Quantum Max Cut on a graph with 10 vertices and 14 edges

On 10 qubits, hᵢⱼ = (1 − SWAPᵢⱼ)/2 projects on a singlet. Bound the top eigenvalue λ of Σ hᵢⱼ over the 14 edges 1–2, 1–5, 2–3, 2–5, 3–4, 4–5, 4–9, 5–6, 6–7, 6–9, 7–8, 8–9, 8–10, 9–10.

Bounds are rounded outwards (lower ones down, upper ones up). Percentages come from the printed bounds, and the share of λ that the matching achieves is rounded down.

Any state's score bounds λ from below. A maximum cut, {1,3,5,7,9,10} | {2,4,6,8}, misses 1–5, 9–10, and scores 12/2 as a product state. Singlets on the matching 1–5, 2–3, 4–9, 6–7, 8–10 leave 1/4 on the other edges, and score 5 + 9/4 = 7.25.

From above, a star of d edges has Σh ≤ (d+1)/2, so the positive parts of 2⟨h⟩ − 1 form a fractional matching. Its dual, yᵢ + yⱼ ≥ 1 with y = 1/2 on every vertex, gives λ ≤ (14 + 5)/2 = 9.5.

Squares of Hermitian operators are nonnegative, and expand by h² = h and {hᵢⱼ, hᵢₖ} = (hᵢⱼ + hᵢₖ − hⱼₖ)/2. Images are under (1 10)(2 8)(3 7)(4 6)(5 9).
  (4 − 2h₁,₂ − 3h₂,₃ − h₂,₅)² = 16 − 8h₁,₂ − 10.5h₂,₃ − 4.5h₂,₅ − 3h₁,₃ − h₁,₅ − 1.5h₃,₅, weight 12, 2 images
  (4 − 3h₂,₃ − 2h₃,₄)² = 16 − 12h₂,₃ − 9h₃,₄ − 3h₂,₄, weight 14, 2 images
  (2 − (h₃,₄ + h₄,₅ + h₄,₉))² = 4 − 2(h₃,₄ + h₄,₅ + h₄,₉) − 0.5(h₃,₅ + h₃,₉ + h₅,₉), weight 84, 2 images
  (6 − 2h₁,₅ − h₂,₅ − 3(h₄,₅ + h₅,₆))² = 36 − 13h₁,₅ − 7h₂,₅ − 18(h₄,₅ + h₅,₆) − h₁,₂ − 3(h₁,₄ + h₁,₆) − 1.5(h₂,₄ + h₂,₆) − 4.5h₄,₆, weight 7, 2 images
  (3 − 2(h₁,₂ + h₁,₅ + h₂,₅))² = 9 − 6(h₁,₂ + h₁,₅ + h₂,₅), weight 32, 2 images
The weighted sum is ≥ 0, with constant 2×12×16 + 2×14×16 + 2×84×4 + 2×7×36 + 2×32×9 = 2584. Dropping non-edges, each coefficient of −h should reach 295:
  1–2, 8–10: 12×8 + 7×1 + 32×6 = 295
  1–5, 9–10: 12×1 + 7×13 + 32×6 = 295
  2–3, 7–8: 12×10.5 + 14×12 = 294, short by 1 each
  2–5, 8–9: 12×4.5 + 7×7 + 32×6 = 295
  3–4, 6–7: 14×9 + 84×2 = 294, short by 1 each
  4–5, 6–9: 84×2 + 7×18 = 294, short by 1 each
  4–9, 5–6: 84×2 + 7×18 = 294, short by 1 each
Since h ≤ 1, λ ≤ (2584 + 8)/295 < 8.7865.

Diagonalization certifies 8.08435 ≤ λ ≤ 8.08436. Measured from the lower end, the stars are 18% off and these squares 8.7%. At level k of a hierarchy, a semidefinite program finds the best sum of squares of degree-k polynomials in Paulis or swaps:
  Pauli level 1 (25 moments): λ ≤ 11.5565, 43% off
  swap level 1 (355 moments): λ ≤ 8.2749, 2.4% off
  Pauli level 2 (355 moments, 0.2 s): λ ≤ 8.1528, 0.85% off
  swap level 1 plus products of two edges (1078 moments, 1 s): λ ≤ 8.08436, <0.001% off

Uncertified ⟨h⟩ at swap level 1 (in brackets, the top eigenstate), for one edge of each symmetry class: 0.52 (0.52) on 1–2, 0.43 (0.36) on 1–5, 0.78 (0.77) on 2–3, 0.47 (0.48) on 2–5, 0.62 (0.60) on 3–4, 0.63 (0.64) on 4–5, 0.68 (0.66) on 4–9. The relaxation puts 12.003 on the 36 pairs within {1…9}, where a total spin ≥ 1/2 allows (9 − 1)(9 + 3)/8 = 12. That constraint with its symmetry images gains almost nothing.

Total spin 5 scores 0. For each lower total spin S, the top eigenvalue, and its bound from swap level 1 with ⟨hS²⟩ = S(S+1)⟨h⟩ imposed:
  S = 4, irrep [9,1], dimension 10 − 1 = 9: x/2 ≈ 3.015, where x⁴ − 14x³ + 68x² − 136x + 95 = 0; bound 3.016
  S = 3, irrep [8,2], dimension 45 − 10 = 35: 5.356; bound 5.472
  S = 2, irrep [7,3], dimension 120 − 45 = 75: 6.912; bound 7.171
  S = 1, irrep [6,4], dimension 210 − 120 = 90: 8.023; bound 8.186
  S = 0, irrep [5,5], dimension 252 − 210 = 42: 8.084; bound 8.244
Only S = 0 and 1 have bounds reaching λ.

By the printed squares alone, the matching achieves 7.25/8.7865 ≥ 82.5% of λ.